Weighted Anderson clusters for the spin-(½, 1, ½) Heisenberg double comb

Each cell n ∈ ℤ has spins aₙ, bₙ and cₙ of lengths ½, 1 and ½ (ħ = 1), and

H = Σₙ [bₙ·bₙ₊₁ + 2 (aₙ·bₙ + bₙ·cₙ)].

Bound the ground-state energy per cell, e, by sharing each coupling among its copies in a finite cluster, equally and then optimally.

Gaps and percentage ranges come from the printed, rounded bounds, and the ranges are rounded outwards (lower ends down, upper ends up).

If the translates of K add up to H, then e is at least K's lowest level. All bounds are verified and rounded outwards. On the consecutive sites b₁, c₁, a₂, b₂ (written b₁…b₂), equal shares give

K = b₁·b₂ + 2 (a₂·b₂ + b₁·c₁).

For total spin 0, with b₁ + c₁ of length ½ or 3/2, the matrix is [[−16/3, √2/3], [√2/3, 1/3]]. The sectors of K begin at −(5 + √33)/2 ≈ −5.3723 for total spin 0 (2 multiplets), −4 for 1 (4), −1 for 2 (3) and 3 for 3 (1). So e ≥ −5.373.

On a₁…b₂, equal shares give

K = b₁·b₂ + a₁·b₁ + a₂·b₂ + 2 b₁·c₁.

The sectors of K begin at −4.762 for total spin ½ (6 multiplets), −3.567 for 3/2 (7), −1.055 for 5/2 (4) and 3 for 7/2 (1). The lowest is a root of 4λ⁴ + 32λ³ + 59λ² − 18λ − 25. So e ≥ −4.762.

The lowest multiplet has ⟨a₁·b₁⟩ = −0.69 and ⟨a₂·b₂⟩ = −0.96. To first order, moving part of a positive coupling to a copy with a higher mean raises the level. Optimizing and rounding gives

K = b₁·b₂ + 2 a₁·b₁ + 2 b₁·c₁.

The sectors of K begin at −2 − √7 ≈ −4.646 for total spin ½, −2 − √7 ≈ −4.646 for 3/2, −1.732 for 5/2 and 3 for 7/2. So e ≥ −4.646. These shares leave a₂ out altogether.

Matrix-product states of bond dimension χ give e ≤ −4.146 (χ = 2), −4.244 (χ = 4), −4.343 (χ = 8) and −4.345 (χ = 16 to 48). For 11 of the 20 clusters tried, picked by their results, the table has the lower bound with equal shares, that level's total spin, and the bound with optimized shares. A gap is the distance to −4.345 as a fraction of |e| ≈ 4.345.

cluster | spins | states | equal shares | total spin | gap | optimized | gap | time
b₁…b₂ | 4 | 36 | −5.373 | 0 | 24% | −5.373 | 24% | 0.01 s
a₁…b₂ | 5 | 72 | −4.762 | ½ | 9.6% | −4.646 | 6.9% | 0.03 s
a₁…c₂ | 6 | 144 | −4.646 | 0 | 6.9% | −4.646 | 6.9% | 0.02 s
b₁…b₃ | 7 | 432 | −4.592 | 1 | 5.7% | −4.448 | 2.4% | 0.06 s
c₁…a₄ | 8 | 576 | −4.646 | degenerate | 6.9% | −4.646 | 6.9% | 0.02 s
a₁…b₃ | 8 | 864 | −4.543 | ½ | 4.6% | −4.424 | 1.8% | 0.1 s
b₁…c₃ | 8 | 864 | −4.543 | ½ | 4.6% | −4.424 | 1.8% | 0.1 s
a₁…c₃ | 9 | 1728 | −4.500 | 0 | 3.6% | −4.424 | 1.8% | 0.2 s
b₁…b₄ | 10 | 5184 | −4.549 | 0 | 4.7% | −4.410 | 1.5% | 0.3 s
b₁…c₄ | 11 | 10368 | −4.477 | ½ | 3.0% | −4.382 | 0.85% | 0.6 s
a₁…b₄ | 11 | 10368 | −4.477 | ½ | 3.0% | −4.382 | 0.85% | 0.5 s

So −4.382 ≤ e ≤ −4.345. The lower bound comes from the row a₁…b₄, whose shares are listed below. Optimized, b₁…b₃ already beats the −4.477 of eleven spins with equal shares. The cluster c₁…a₄, which cuts b₁·b₂, b₁·c₁ on the left and b₃·b₄, a₄·b₄ on the right, leaves an optimized gap of 0.301, which is 3.8 times the 0.079 of b₁…c₃, which cuts b₀·b₁, a₁·b₁ on the left and b₃·b₄ on the right. On a₁…c₃ optimizing gains 0.076. With the rest kept equal, reweighting bₙ·bₙ₊₁ alone recovers under 0.1% of the unrounded gain; aₙ·bₙ and bₙ·cₙ alone, over 99.9%.

On a₁…b₄, the rounded shares below, listed from left to right, prove e ≥ −4.382. At the optimum, some state of the lowest level gives all copies of a term one mean. The means are uncertified.

term | copies' means at equal shares | new shares | common mean at the optimum | trial state
bₙ·bₙ₊₁ | −0.78, −0.76, −1.08 | 0.3, 0.49, 0.21 | −0.773 | −0.672
aₙ·bₙ | −0.93, −0.87, −0.79, −0.97 | 0.15, 1.01, 0.84, 0 | −0.902 | −0.918
bₙ·cₙ | −0.95, −0.91, −0.87 | 0.15, 1.01, 0.84 | −0.902 | −0.918

The classical energy is −3, so fluctuations deepen it by 44.8 to 46.1%. Linear spin-wave theory gives −4.0746, above [−4.382, −4.345].

With coupling J on aₙ·bₙ and bₙ·cₙ, the cluster a₁…b₂ has these rounded best shares. The upper bounds use χ ≤ 16.

J | equal-share bound | shares of aₙ·bₙ | e ≥ | e ≤
0.5 | −2.358 | 0.5, 0 | −2.323 | −1.890
1 | −3.083 | 1, 0 | −3 | −2.612
3 | −6.566 | 3, 0 | −6.459 | −6.232
4 | −8.439 | 4, 0 | −8.350 | −8.173